A Delsarte–Yudin test of an eigenspace embedding of the block graph of a Steiner system S(2, 3, 13) with all antipodes as a ground state of 1/r on S¹¹

N = 52 classical particles lie on the unit sphere in ℝ¹², and r is the chord between two. The energy E sums 1/r over all 1326 pairs, and E₀ is its minimum. The candidate is the vertices of the block graph of a Steiner system S(2, 3, 13), which is distance-regular with intersection array {15, 6; 1, 9}, projected on the eigenspace 2 of its adjacency matrix and normalized, together with their negatives.

Bounds are rounded outwards (lower ones down, upper ones up). Unlike other decimals, differences from a bound (also as percentages) use its printed value.

A vertex has 15, 10 others at graph distances 1, 2. The eigenvalue equation for the inner products t_i at distance i reads 15t₁ = 2, 1 + 8t₁ + 6t₂ = 2t₁, so they are 2/15, −3/10. Their squares sum to 13/6 over all vertices, which confirms the dimension 26/(13/6) = 12. The negatives repeat each count with the opposite sign.

With t = x·y = 1 − r²/2, a pair has f(t) = 1/(2 − 2t)^(1/2). The zonal polynomials of S¹¹ are P₁ = t, P₂ = (12t² − 1)/11, P₃ = (14t³ − 3t)/11, P₄ = (224t⁴ − 84t² + 3)/143, … Decimals are calculated from unrounded values, and then rounded.
t | partners n | f | P₂ | P₃ | P₄
−1 | 1 | 0.5 | 1 | −1 | 1
−3/10 | 10 | 0.6201737 | 2/275 | 261/5500 | −12/625
−2/15 | 15 | 0.6642112 | −59/825 | 1238/37125 | 6143/556875
2/15 | 15 | 0.7595545 | −59/825 | −1238/37125 | 6143/556875
3/10 | 10 | 0.8451543 | 2/275 | −261/5500 | −12/625
So E/N = ½ Σ n f = 18.25488. The candidate's structure factors S_k = 1 + Σ n P_k are S₁ = 0, S₂ = 0, S₃ = 0, S₄ = 14456/7425, so it's a 3-design. Any configuration's S_k are sums of squares, and for h = Σ c_k P_k,
2E/N = 52c₀ − h(1) + Σ n (f − h) + Σ_(k≥1) c_k S_k.
A bound needs h ≤ f and c₁, c₂, … ≥ 0.

In an ideal 3-design, the 51 partners would have Σt = −1, Σt² = 10/3, Σt³ = −1. Gauss quadrature puts them at the roots of 117t² + 33t − 7, that is at −0.4234, 0.1413, with weights 14.53, 36.47. Let h touch f nearby. The divided differences of f at −3/7, −3/7, 1/7, 1/7 are
order 0: 0.591608, 0.591608, 0.7637626, 0.7637626
order 1: 0.2070628, 0.3012706, 0.4455282
order 2: 0.1648637, 0.2524508
order 3: 0.1532774
Newton's products expand as
t + 3/7 = 3/7 + P₁
(t + 3/7)² = 157/588 + (6/7) P₁ + (11/12) P₂
(t + 3/7)²(t − 1/7) = 137/4116 + (27/98) P₁ + (55/84) P₂ + (11/14) P₃
So h = 0.7294707 + 0.390604 P₁ + 0.2514852 P₂ + 0.1204322 P₃. The slack f − h = (t + 3/7)²(t − 1/7)² f⁽⁴⁾(ξ)/24 is nonnegative, like every derivative of f. Hence E₀/N ≥ (52c₀ − h(1))/2 ≈ (52 × 0.7294707 − 1.491992)/2, and
18.2202 ≤ E₀/N ≤ 18.2549.

These bounds differ by 0.0347, which is 7.5% of the 0.464 saved over random positions. Of the slack, 43.4% comes from t = −1, 4.9% from t = −3/10, 17.1% from t = −2/15, 0.1% from t = 2/15 and 34.5% from t = 3/10. The candidate is not a ground state: numerical descent reaches a verified E/N ≤ 18.2248, which is below the candidate's E/N by 0.0301, or 87% of the gap. So 18.2202 ≤ E₀/N ≤ 18.2248.

Lower degrees give 17.85 (degree 1, contacts at −0.02) and 18.10 (degree 2, contacts at −1, 0.047).